4-state Potts chain, with J₁, J₃ and h

Each site of an infinite chain has a colour s, which is a, b, c or d. The energy is the sum over i of w = J₁δ(sᵢ₋₁, sᵢ) + J₃δ(sᵢ₋₃, sᵢ) − hδ(sᵢ, a). Bound the least energy per site, E₀, over all sequences, for (J₁, J₃, h) = (1, −1, 1), (3, 2, 8) and (3, −4, 6).

The colours other than a are equivalent, so after each step they are renamed in order of first appearance in the state. A sequence is a walk v → v′ on 15 states, the last three symbols, and w(x) is the cost of appending x. For any function u, u(v′) − u(v) telescopes, so E₀ ≥ min [w + u(v′) − u(v)] over all steps. Any cycle's mean cost is an upper bound, and the best u reaches the minimum mean cycle.

For (1, −1, 1), no step is cheaper than appending a to aab, so E₀ ≥ −1 − 1 = −2. Howard's policy iteration chooses one step p from each state, at first the cheapest. It keeps the best cycle, reroutes the states that miss it, and solves u(v) = w − (cycle mean) + u(v′) along p. The next round takes the steps of least w + u(v′). The table gives each round's p, after rerouting, and its u.

v | w(a) | w(b) | w(c) | w(d) | p₁ | u₁
aaa | −1 | 0 | 0 | 0 | b | 4/3
aab | −2 | 1 | 0 | 0 | a | 0
aba | −1 | 0 | 0 | 0 | a | 2/3
abb | −2 | 1 | 0 | 0 | a | 2/3
abc | −2 | 0 | 1 | 0 | a | 2/3
baa | 0 | −1 | 0 | 0 | b | 1/3
bab | −1 | 0 | 0 | 0 | a | 1
bac | −1 | −1 | 1 | 0 | a | 1
bba | 0 | −1 | 0 | 0 | b | 4/3
bbb | −1 | 0 | 0 | 0 | a | 5/3
bbc | −1 | −1 | 1 | 0 | a | 5/3
bca | 0 | −1 | 0 | 0 | b | 4/3
bcb | −1 | 0 | 0 | 0 | a | 5/3
bcc | −1 | −1 | 1 | 0 | a | 5/3
bcd | −1 | −1 | 0 | 1 | a | 5/3

Round 1: repeating (aab) gives E₀ ≤ −4/3. Take u = u₁. Then no excess Δ = w + u(v′) − u(v) + 4/3 is negative:

v | u | Δ(a) | Δ(b) | Δ(c) | Δ(d)
aaa | 4/3 | 1/3 | 0 | 0 | 0
aab | 0 | 0 | 3 | 2 | 2
aba | 2/3 | 0 | 5/3 | 5/3 | 5/3
abb | 2/3 | 0 | 10/3 | 7/3 | 7/3
abc | 2/3 | 0 | 7/3 | 10/3 | 7/3
baa | 1/3 | 7/3 | 0 | 1 | 1
bab | 1 | 0 | 1 | 1 | 1
bac | 1 | 0 | 0 | 2 | 1
bba | 4/3 | 1/3 | 0 | 1 | 1
bbb | 5/3 | 0 | 4/3 | 4/3 | 4/3
bbc | 5/3 | 0 | 1/3 | 7/3 | 4/3
bca | 4/3 | 1/3 | 0 | 1 | 1
bcb | 5/3 | 0 | 4/3 | 4/3 | 4/3
bcc | 5/3 | 0 | 1/3 | 7/3 | 4/3
bcd | 5/3 | 0 | 1/3 | 4/3 | 7/3

Δ vanishes along aab → aba → baa → aab, which repeats (aab), so E₀ = (J₁ + 3J₃ − 2h)/3 = −4/3. The only other such cycle, (abc), shares no state with it, so there is no residual entropy. Now vary h alone. As E₀ is concave, certificates at the crossings and limits (not shown) prove the whole table.

a ground state | E₀ | range
(bcd) | −1 | h ≤ 0
(abc) | (−3 − h)/3 | 0 ≤ h ≤ 1
(aab) | (−2 − 2h)/3 | 1 ≤ h ≤ 2
(a) | −h | h ≥ 2

For (3, 2, 8), no step is cheaper than appending a to bab, so E₀ ≥ −8.

v | w(a) | w(b) | w(c) | w(d) | p₁ | u₁ | p₂ | u₂
aaa | −3 | 0 | 0 | 0 | a | 0 | b | 2
aab | −6 | 3 | 0 | 0 | a | −5 | a | −2
aba | −3 | 0 | 0 | 0 | a | −2 | b | 0
abb | −6 | 3 | 0 | 0 | a | −7 | a | −2
abc | −6 | 0 | 3 | 0 | a | −7 | a | −2
baa | −5 | 2 | 0 | 0 | a | −2 | a | 1
bab | −8 | 5 | 0 | 0 | a | −7 | a | −4
bac | −8 | 2 | 3 | 0 | a | −7 | a | −4
bba | −5 | 2 | 0 | 0 | a | −4 | a | 0
bbb | −8 | 5 | 0 | 0 | a | −9 | a | −4
bbc | −8 | 2 | 3 | 0 | a | −9 | a | −4
bca | −5 | 2 | 0 | 0 | a | −4 | a | 0
bcb | −8 | 5 | 0 | 0 | a | −9 | a | −4
bcc | −8 | 2 | 3 | 0 | a | −9 | a | −4
bcd | −8 | 2 | 0 | 3 | a | −9 | a | −4

Gaps are relative to the full range of the energy per site, from the minimum to the maximum mean cycle, 9.
Round 1: repeating (a) gives E₀ ≤ −3. A worst step, aaa → aab, gives E₀ ≥ −5, a gap of 22%.
Round 2: repeating (ab) gives E₀ ≤ −4. Take u = u₂. Then no excess Δ = w + u(v′) − u(v) + 4 is negative:

v | u | Δ(a) | Δ(b) | Δ(c) | Δ(d)
aaa | 2 | 1 | 0 | 0 | 0
aab | −2 | 0 | 7 | 4 | 4
aba | 0 | 2 | 0 | 0 | 0
abb | −2 | 0 | 5 | 2 | 2
abc | −2 | 0 | 2 | 5 | 2
baa | 1 | 0 | 3 | 1 | 1
bab | −4 | 0 | 11 | 6 | 6
bac | −4 | 0 | 8 | 9 | 6
bba | 0 | 0 | 2 | 0 | 0
bbb | −4 | 0 | 9 | 4 | 4
bbc | −4 | 0 | 6 | 7 | 4
bca | 0 | 0 | 2 | 0 | 0
bcb | −4 | 0 | 9 | 4 | 4
bcc | −4 | 0 | 6 | 7 | 4
bcd | −4 | 0 | 6 | 4 | 7

Δ vanishes along bab → aba → bab, which repeats (ab), so E₀ = −h/2 = −4. Other cycles, such as (abac), have no excess either. In all, 5 steps on 3 states lie on such cycles. The largest eigenvalue of their adjacency matrix is the root 1.7321 of x² − 3, whose logarithm, 0.549, is the residual entropy per site. Now vary h alone.

a ground state | E₀ | range
(bc) | 0 | h ≤ 0
(ab) | −h/2 | 0 ≤ h ≤ 10
(a) | 5 − h | h ≥ 10

For (3, −4, 6), no step is cheaper than appending a to aab, so E₀ ≥ −4 − 6 = −10.

v | w(a) | w(b) | w(c) | w(d) | p₁ | u₁
aaa | −7 | 0 | 0 | 0 | a | 0
aab | −10 | 3 | 0 | 0 | a | 1
aba | −7 | 0 | 0 | 0 | a | 4
abb | −10 | 3 | 0 | 0 | a | 5
abc | −10 | 0 | 3 | 0 | a | 5
baa | −3 | −4 | 0 | 0 | a | 4
bab | −6 | −1 | 0 | 0 | a | 5
bac | −6 | −4 | 3 | 0 | a | 5
bba | −3 | −4 | 0 | 0 | b | 8
bbb | −6 | −1 | 0 | 0 | a | 9
bbc | −6 | −4 | 3 | 0 | a | 9
bca | −3 | −4 | 0 | 0 | b | 8
bcb | −6 | −1 | 0 | 0 | a | 9
bcc | −6 | −4 | 3 | 0 | a | 9
bcd | −6 | −4 | 0 | 3 | a | 9

Round 1: repeating (a) gives E₀ ≤ −7. Take u = u₁. Then no excess Δ = w + u(v′) − u(v) + 7 is negative:

v | u | Δ(a) | Δ(b) | Δ(c) | Δ(d)
aaa | 0 | 0 | 8 | 8 | 8
aab | 1 | 0 | 14 | 11 | 11
aba | 4 | 0 | 8 | 8 | 8
abb | 5 | 0 | 14 | 11 | 11
abc | 5 | 0 | 11 | 14 | 11
baa | 4 | 0 | 0 | 4 | 4
bab | 5 | 0 | 6 | 7 | 7
bac | 5 | 0 | 3 | 10 | 7
bba | 8 | 0 | 0 | 4 | 4
bbb | 9 | 0 | 6 | 7 | 7
bbc | 9 | 0 | 3 | 10 | 7
bca | 8 | 0 | 0 | 4 | 4
bcb | 9 | 0 | 6 | 7 | 7
bcc | 9 | 0 | 3 | 10 | 7
bcd | 9 | 0 | 3 | 7 | 10

Δ vanishes along aaa → aaa, which repeats (a), so E₀ = J₁ + J₃ − h = −7. The only other such cycle, (aab), shares no state with it, so there is no residual entropy. Now vary h alone.

a ground state | E₀ | range
(bcd) | −4 | h ≤ 0
(abc) | (−12 − h)/3 | 0 ≤ h ≤ 3
(aab) | (−9 − 2h)/3 | 3 ≤ h ≤ 6
(a) | −1 − h | h ≥ 6